The total spin of the ground state of a Heisenberg magnet on a ring of nine sites

Site i has spin sᵢ and spin vector Sᵢ (ħ = 1). How large can the total spin of a ground state be, and how much does a larger spin cost?
  H = S₁·S₂ + S₁·S₉ + S₂·S₃ + S₃·S₄ + S₄·S₅ + S₅·S₆ + S₆·S₇ + S₇·S₈ + S₈·S₉, with all spins 1/2

Bounds are rounded outwards (lower ones down, upper ones up). Percentages come from the rounded numbers as printed.

First take a + b − c − d, where a = (1,2)(3,4)(5,6)(7,8), b = (1,2)(3,4)(6,7)(8,9), c = (1,9)(2,3)(5,6)(7,8), d = (1,2)(3,4)(5,6)(8,9) are products of singlets (↑↓ − ↓↑)/√2, with the free spin up. Between two of them, Sᵢ·Sⱼ is −3/4 or 3/4 times the overlap if their bonds link i to j in an odd or even number of steps, and otherwise 0. So
  ⟨a|H|a⟩ = (3/4)(−1 − 1 − 1 − 1) = −3
  ⟨a|b⟩ = 1/4, ⟨a|H|b⟩ = (3/16)(−1 − 1 − 1 − 1 − 1 − 1) = −9/8
  ⟨a|c⟩ = −1/4, ⟨a|H|c⟩ = (−3/16)(−1 − 1 − 1 − 1 − 1 − 1) = 9/8
  ⟨a|d⟩ = −1/2, ⟨a|H|d⟩ = (−3/8)(−1 − 1 − 1 − 1 − 1) = 15/8
  ⟨b|H|b⟩ = (3/4)(−1 − 1 − 1 − 1) = −3
  ⟨b|c⟩ = −1/16, ⟨b|H|c⟩ = (−3/64)(−1 − 1 − 1 − 1 + 1 − 1 − 1 − 1 − 1) = 21/64
  ⟨b|d⟩ = −1/2, ⟨b|H|d⟩ = (−3/8)(−1 − 1 − 1 − 1 − 1) = 15/8
  ⟨c|H|c⟩ = (3/4)(−1 − 1 − 1 − 1) = −3
  ⟨c|d⟩ = 1/8, ⟨c|H|d⟩ = (3/32)(−1 − 1 − 1 − 1 − 1 − 1 − 1) = −21/32
  ⟨d|H|d⟩ = (3/4)(−1 − 1 − 1 − 1) = −3
and ⟨H⟩ = [−3 + 2·(−9/8) − 2·(9/8) − 2·(15/8) − 3 − 2·(21/64) − 2·(15/8) − 3 + 2·(−21/32) − 3]/[1 + 2·(1/4) − 2·(−1/4) − 2·(−1/2) + 1 − 2·(−1/16) − 2·(−1/2) + 1 + 2·(1/8) + 1] = −831/236 ≤ −3.5211.

Two groups of sites whose spins add up to p and q have, at total spin S, a scalar product of at least [S(S+1) − p(p+1) − q(q+1)]/2. When a block's field μ equals one of its allowed values of S, S(S+1)/2 − μS is least there. A multiplet of spin 5/2 or more has a member with Σᵢ Sᵢᶻ ≥ 5/2. On it, write H as the sum of the left sides in
  S₁·S₂ − (S₁ + S₂)ᶻ ≥ (2 − 2·(3/4))/2 − 1 = −3/4
  S₁·S₉ − (S₁ + S₉)ᶻ ≥ −3/4
  S₂·S₃ − (S₂ + S₃)ᶻ ≥ −3/4
  S₃·S₄ − (S₃ + S₄)ᶻ ≥ −3/4
  S₄·S₅ − (S₄ + S₅)ᶻ ≥ −3/4
  S₅·S₆ − (S₅ + S₆)ᶻ ≥ −3/4
  S₆·S₇ − (S₆ + S₇)ᶻ ≥ −3/4
  S₇·S₈ − (S₇ + S₈)ᶻ ≥ −3/4
  S₈·S₉ − (S₈ + S₉)ᶻ ≥ −3/4
  2Σᵢ Sᵢᶻ ≥ 5
The shared terms add up: −1 − 1 + 2 = 0 for S₁ᶻ, S₂ᶻ, S₉ᶻ, S₃ᶻ, S₄ᶻ, S₅ᶻ, S₆ᶻ, S₇ᶻ, S₈ᶻ. So its energy is at least −7/4 = −1.75.

Every ground state therefore has spin at most 3/2, and reaching spin 5/2 costs at least −7/4 + 831/236 = 209/118 ≥ 1.7711. Numerically (uncertified) the two energies are −3.797 and −1.485, so that is 77% of the true cost.